The hyperfine ground state of a donor with 35 nuclei

A spin 1/2, S₁, has H = Σ A S₁·I (model values, MHz) with 1 × ³¹P (I = 1/2, A = 24), 4 × ²⁹Si (I = 1/2, A = 20), 6 × ²⁹Si (I = 1/2, A = 15) and 24 × ²⁹Si (I = 1/2, A = 4). Bound the lowest energy E₀.

Bounds are rounded outwards (lower ones down, upper ones up), term by term in the sums for δ. Errors come from the printed bounds.

E₀ is at least the sum of the minima of H's parts, and for spins a ≤ b a dot product lies between −a(b+1) and ab. Nucleus by nucleus, E₀ ≥ −24×(1/2)×(1/2 + 1) − 4×20×(1/2)×(1/2 + 1) − 6×15×(1/2)×(1/2 + 1) − 24×4×(1/2)×(1/2 + 1) = −217.5.

Call the groups' total spins S₂ to S₅. A star of bonds has no sign problem, so by Perron–Frobenius the ground state has each at its largest size, K = 1/2 for S₂, 4×1/2 = 2 for S₃, 6×1/2 = 3 for S₄ and 24×1/2 = 12 for S₅. Lieb–Mattis gives its total spin, S = |1/2 + 2 + 3 + 12 − 1/2| = 17. The collinear state gives E₀ ≤ −(1/2)×(24×1/2 + 20×2 + 15×3 + 4×12) = −72.5, and group by group E₀ ≥ −24×(1/2)×(1/2 + 1) − 20×(1/2)×(2 + 1) − 15×(1/2)×(3 + 1) − 4×(1/2)×(12 + 1) = −104.

Slice the couplings into nested layers, each with one coupling to a sum of spins S(…):
  4 S₁·S₂ ≥ −4×(1/2)×(1/2 + 1) = −3
  5 S₁·S(2,3) ≥ −5×(1/2)×(5/2 + 1) = −8.75
  11 S₁·S(2,3,4) ≥ −11×(1/2)×(11/2 + 1) = −35.75
  4 S₁·S(2,3,4,5) ≥ −4×(1/2)×(35/2 + 1) = −37
So E₀ ≥ −84.5.

For spin 1/2 and A > 0 the ground state has every group up and the central spin down, mixed with single flip-flops. Its energy is −ΣAK/2 − δ, where the secular equation reads δ = Σ A²K/(2ΣAK + 2δ − A). Here 2ΣAK = 290 and A²K = 24²×1/2 = 288, 20²×2 = 800, 15²×3 = 675, 4²×12 = 192. The right side falls with δ, so upper and lower bounds alternate, starting from half the largest A:
  δ ≤ 12 gives δ ≥ 288/290 + 800/294 + 675/299 + 192/310 ≥ 0.993 + 2.721 + 2.257 + 0.619 = 6.59
  δ ≥ 6.59 gives δ ≤ 288/279.18 + 800/283.18 + 675/288.18 + 192/299.18 ≤ 1.032 + 2.826 + 2.343 + 0.642 = 6.843
  δ ≤ 6.843 gives δ ≥ 288/279.686 + 800/283.686 + 675/288.686 + 192/299.686 ≥ 1.0297 + 2.82 + 2.3381 + 0.6406 = 6.8284
  δ ≥ 6.8284 gives δ ≤ 288/279.6568 + 800/283.6568 + 675/288.6568 + 192/299.6568 ≤ 1.0299 + 2.8204 + 2.3385 + 0.6408 = 6.8296
So E₀ ≥ −(290/4 + 6.8296) = −79.3296, and E₀ ≤ −79.3284.

From above, couple spins of sizes a and b to c (a ⊗ b → c), step by step. In a coupled state Sᵢ acts as gᵢS(X) (projection theorem), with g = 1 at first. Joining X to Y adds the energy G times the product S(X)·S(Y), where G = Σ A gᵢgⱼ over the bonds between them:
  Align S(2,3,4) to 11/2: g = 1/11 for spin 1/2, 4/11 for spin 2 and 6/11 for spin 3.
  S₁ with S(2,3,4), 1/2 ⊗ 11/2 → 5: product (30 − 0.75 − 35.75)/2 = −3.25, G = 24×(1/11) + 20×(4/11) + 15×(6/11) = 194/11, energy −1261/22; g scales by (0.75 − 3.25)/30 = −1/12 and 13/12.
  S(1,2,3,4) with S₅, 5 ⊗ 12 → 17: product (306 − 30 − 156)/2 = 60, G = 4×(−1/12) = −1/3, energy −20.
So E₀ ≤ −1261/22 − 20 = −1701/22, with S = 17.

Diagonalizing 5 states certifies −79.3293 ≤ E₀ ≤ −79.3292 MHz. Measured from the upper end, and relative to the 6.8292 that it gains below the collinear state, the errors are 2023% for nuclei, 361% for groups, 76% for layers, <0.01% for δ's lower bound on E₀ and 29% for the coupled state. At total Sᶻ = 17, ⟨Sᶻ⟩ ≈ −0.454 for S₁, 0.493 for S₂, 1.981 for S₃, 2.985 for S₄ and 11.996 for S₅, which add up to it apart from rounding.